Quantum bond vibrations in a C₁₂H₁₀⁺ skeleton with one five-membered ring and one six-membered ring

In a Su–Schrieffer–Heeger model without Coulomb terms, 11 π electrons in all, each of spin ½, move on 12 carbon atoms, bonded along 1–2–3–4–5–6–7–2, 5–8–9–10–11–12–8. The one-electron matrix h has −t on each of the 13 bonds, and each t is the coordinate of its own untruncated oscillator, with the potential (t − 1)²/κ and the quantum ω. In units of an unstrained bond's hopping, κ = 0.4 and ω = 0.1. Enclose the ground energy E, counted from the free oscillators' zero-point energy.

Bounds are rounded outwards (lower ones down, upper ones up), and both terms of a bond's energy are rounded so as to lower it. The tables' gaps come from the printed numbers.

At t = 1, det(x + h) = (x − 1)(x + 1)(x² + x − 1)(x⁸ − x⁷ − 10x⁶ + 9x⁵ + 30x⁴ − 23x³ − 26x² + 15x + 1). The occupied Hückel levels are −2.310, −1.965, −1.372, −1.000, −0.618, −0.584, the last singly, which before rounding give −15.115. A Lewis structure that doubles 1–2, 3–4, 5–8, 6–7, 9–10, at t = 1.4, gives E ≤ −5·2.4 = −12.

At any geometry the electrons' energy is at least −tr|X| − μ, with X = h − μ, and tr|X| ≤ tr(A + XA⁻¹X)/2 for every matrix A > 0. That is quadratic in the t's, so H lies above a set of softened harmonic oscillators. For μ = 0 and a diagonal A, each atom adds −A/2. A bond gains −ct², with c the mean of 1/A on its two atoms, and its ground energy is −c/(1 − κc) + (ω/2)(√(1 − κc) − 1).
A = 1.9, as in McClelland's bound, gives E ≥ −12·0.95 − 13(0.6667 + 0.0056) = −20.1399. Better, take A = 1.3 on the one atom with one bond, 1.8 on the eight atoms with two bonds and 2.2 on the three atoms with three bonds:
one bond of type 1–3: c = 175/286, 1 − κc = 108/143, energy −0.8102 − 0.0066
five bonds of type 2–2: c = 5/9, 1 − κc = 7/9, energy −0.7143 − 0.006
six bonds of type 2–3: c = 50/99, 1 − κc = 79/99, energy −0.633 − 0.0054
one bond of type 3–3: c = 5/11, 1 − κc = 9/11, energy −0.5556 − 0.0048
So E ≥ −(1·1.3 + 8·1.8 + 3·2.2)/2 − 1·0.8168 − 5·0.7203 − 6·0.6384 − 1·0.5604 = −19.9591.

From above, relaxing the bonds to t = 1 + κp, with p the bond order, moves the levels to −2.82, −2.42, −1.67, −1.30, −0.87, −0.67, at an elastic cost of 1.862. From the unrounded levels, that determinant gives E ≤ −16.963, and mixing in states with one phonon and one electron–hole pair gives E ≤ −17.001 (30 ms). The tables give upper minus lower bound relative to the upper bound's gain over Hückel, here 1.886. The choice A = |X|, with μ at the Fermi level, makes the inequality exact at one geometry, but here μ lies on the half-filled level, so |X| is singular. The first two rows are worked above, and the last bound is a separate certificate with a full matrix A.
A | E ≥ | gap
a number | −20.1399 | 166%
by number of bonds | −19.9591 | 157%
optimized (20 ms) | −17.290 | 15%

The optimized A leaves frequencies of 0.30, 0.31, 0.67, 0.69, 0.70, 0.71, 0.76, 0.78, 0.82, 0.84, 0.85, 0.88, 0.89 times ω. Against the determinant it loses 0.327, 42% of that in the potential's minimum and 58% in zero-point energy, while the phonon admixture gains 0.038. Uncertified:
bonds | relaxed t | mean t in the lower bound
1–2 | 1.26 | 1.27
2–3, 2–7 | 1.20 | 1.19
3–4, 6–7 | 1.30 | 1.30
4–5, 5–6 | 1.21 | 1.21
5–8 | 1.21 | 1.20
8–9, 8–12 | 1.18 | 1.19
9–10, 11–12 | 1.32 | 1.27
10–11 | 1.15 | 1.20

one change | range of relaxed t | E ≥, optimized A | E ≤ | gap
ω = 0.03 | as above | −17.146 | −16.976 | 9.1%
ω = 0.3 | as above | −17.619 | −17.057 | 29%
ω = 0.5 | as above | −17.894 | −17.102 | 40%
ω = 1 | as above | −18.489 | −17.186 | 63%
κ = 0.1 | 1.04 to 1.08 | −15.709 | −15.587 | 26%
κ = 0.2 | 1.08 to 1.16 | −16.244 | −16.058 | 20%
κ = 0.3 | 1.11 to 1.24 | −16.768 | −16.529 | 17%
κ = 1.2 | 1.32 to 2.04 | −21.473 | −20.818 | 11%
κ = 1.5 | 1.36 to 2.33 | −23.068 | −22.272 | 11%